The Neumann gap of a polyomino of 26 squares

· · · · · A · · ·
· · · · · B · · ·
· · C · D E F · ·
· · G · H I J K L
M N O P Q R S · T
U · V W X Y · · ·
· · · · · Z · · ·

With ∂ψ/∂n = 0 on the boundary of these 26 unit squares, the continuum −∇² has λ₁ = 0. Bound λ₂. How good are the upper bounds from its area and moments?

Bounds are rounded outwards (lower ones down, upper ones up). Widths and ratios come from the printed bounds.

Let m be the mean of ψ on a square. Over adjacent pairs, Σ(m − m′)² ≤ ∫|∇ψ|², and the variance within the squares is at most ∫|∇ψ|²/π². Adding the variances between and within them gives 1/λ₂ ≤ 1/a + 1/π², where a is the gap of the squares' graph Laplacian.

Dropping DH, FJ, HQ, JS, OV, PW and QX leaves a tree. Join every pair of squares by its path. By Cauchy–Schwarz, 26/a is at most the largest total length of the paths through one link.

link | smaller side | sizes | each side's summed distances to it | total length
IR | ABDEFHIJKLT | 11, 15 | 21, 43 | 11×15 + 15×21 + 11×43 = 953
QR | CGMNOPQU | 8, 18 | 22, 45 | 8×18 + 18×22 + 8×45 = 900
PQ | CGMNOPU | 7, 19 | 15, 63 | 7×19 + 19×15 + 7×63 = 859
OP | CGMNOU | 6, 20 | 9, 82 | 6×20 + 20×9 + 6×82 = 792
RY | VWXYZ | 5, 21 | 7, 63 | 5×21 + 21×7 + 5×63 = 567
EI | ABDEF | 5, 21 | 5, 69 | 5×21 + 21×5 + 5×69 = 555
IJ | JKLT | 4, 22 | 6, 69 | 4×22 + 22×6 + 4×69 = 496
NO | MNU | 3, 23 | 3, 105 | 3×23 + 23×3 + 3×105 = 453
JK | KLT | 3, 23 | 3, 91 | 3×23 + 23×3 + 3×91 = 411
XY | VWX | 3, 23 | 3, 85 | 3×23 + 23×3 + 3×85 = 393
MN | MU | 2, 24 | 1, 128 | 2×24 + 24×1 + 2×128 = 328
KL | LT | 2, 24 | 1, 114 | 2×24 + 24×1 + 2×114 = 300
GO | CG | 2, 24 | 1, 108 | 2×24 + 24×1 + 2×108 = 288
WX | VW | 2, 24 | 1, 108 | 2×24 + 24×1 + 2×108 = 288
BE | AB | 2, 24 | 1, 92 | 2×24 + 24×1 + 2×92 = 256
MU | U | 1, 25 | 0, 152 | 25 + 152 = 177
LT | T | 1, 25 | 0, 138 | 25 + 138 = 163
CG | C | 1, 25 | 0, 132 | 25 + 132 = 157
VW | V | 1, 25 | 0, 132 | 25 + 132 = 157
AB | A | 1, 25 | 0, 116 | 25 + 116 = 141
DE | D | 1, 25 | 0, 94 | 25 + 94 = 119
EF | F | 1, 25 | 0, 94 | 25 + 94 = 119
YZ | Z | 1, 25 | 0, 90 | 25 + 90 = 115
HI | H | 1, 25 | 0, 78 | 25 + 78 = 103
RS | S | 1, 25 | 0, 74 | 25 + 74 = 99

So a ≥ 26/953 and λ₂ ≥ 0.0272. The full Laplacian has the diagonal (1, 2, 1, 2, 4, 2, 2, 3, 4, 4, 2, 2, 2, 2, 4, 3, 4, 4, 2, 1, 1, 2, 3, 3, 3, 1). With 0.085 taken off it, the pivots are 0.915, 0.822, 0.915, 1.92, 2.18, 1.46, 0.822, 2.23, 2.53, 2.43, 1.50, 1.25, 1.92, 1.39, 1.98, 2.41, 2.82, 2.68, 0.535, −0.084, 0.112, 0.856, 0.374, 1.25, 1.24, 0.110. Only T's is negative, so a > 0.085 and λ₂ ≥ 0.0842. From above, try a bilinear ψ with these corner values:

  ·   ·   ·   ·   · −12 −12   ·   ·   ·
  ·   ·   ·   ·   · −12 −12   ·   ·   ·
  ·   ·  17  17  −8  −9 −10 −10   ·   ·
  ·   ·  16  16  −6  −7  −9 −11 −14 −16
 22  20  15  11   0  −4  −7 −10 −15 −16
 22  21  14   9   3  −1  −5  −8 −16 −16
 23  23  10   9   4  −1  −2   ·   ·   ·
  ·   ·   ·   ·   ·  −1  −1   ·   ·   ·

Summed from A to Z, ∫|∇ψ|² = (0 + 40 + 6 + 30 + 28 + 10 + 94 + 168 + 76 + 52 + 100 + 16 + 16 + 220 + 136 + 460 + 150 + 112 + 78 + 4 + 16 + 94 + 184 + 124 + 60 + 4)/6 = 1139/3, ∫ψ² = (5184 + 4180 + 9804 + 2040 + 2770 + 3604 + 7612 + 732 + 1678 + 3106 + 5674 + 8380 + 16264 + 11134 + 5470 + 1414 + 84 + 706 + 2064 + 8932 + 17830 + 4012 + 1498 + 118 + 210 + 58)/36 = 62279/18 and ∫ψ = −1/2. Without its mean, ψ gives λ₂ ≤ 0.110. On triangles of diameter h, Crouzeix–Raviart elements with Liu's correction, and conforming linear ones, give these lower and upper bounds:

h | edges | lower | upper | width/upper | time
1 | 176 | 0.090 | 0.111 | 19% | 10 ms
1/2 | 664 | 0.0955 | 0.1035 | 7.7% | 30 ms
1/4 | 2576 | 0.0978 | 0.1010 | 3.2% | 60 ms
1/8 | 10144 | 0.0987 | 0.1000 | 1.3% | 0.6 s (also bounding λ₃ to λ₆)

From the picture's lower left corner, the centroid is (60/13, 79/26), the variances of x and y are 2356/507 and 3949/2028, and their covariance is 126/169. So 4x + y, less its mean, gives λ₂ ≤ 0.207, which is 2.1 times the table's 0.1000. The disc of equal area (Szegő–Weinberger) gives 1.8412²π/26 ≤ 0.410, or 4.1 times.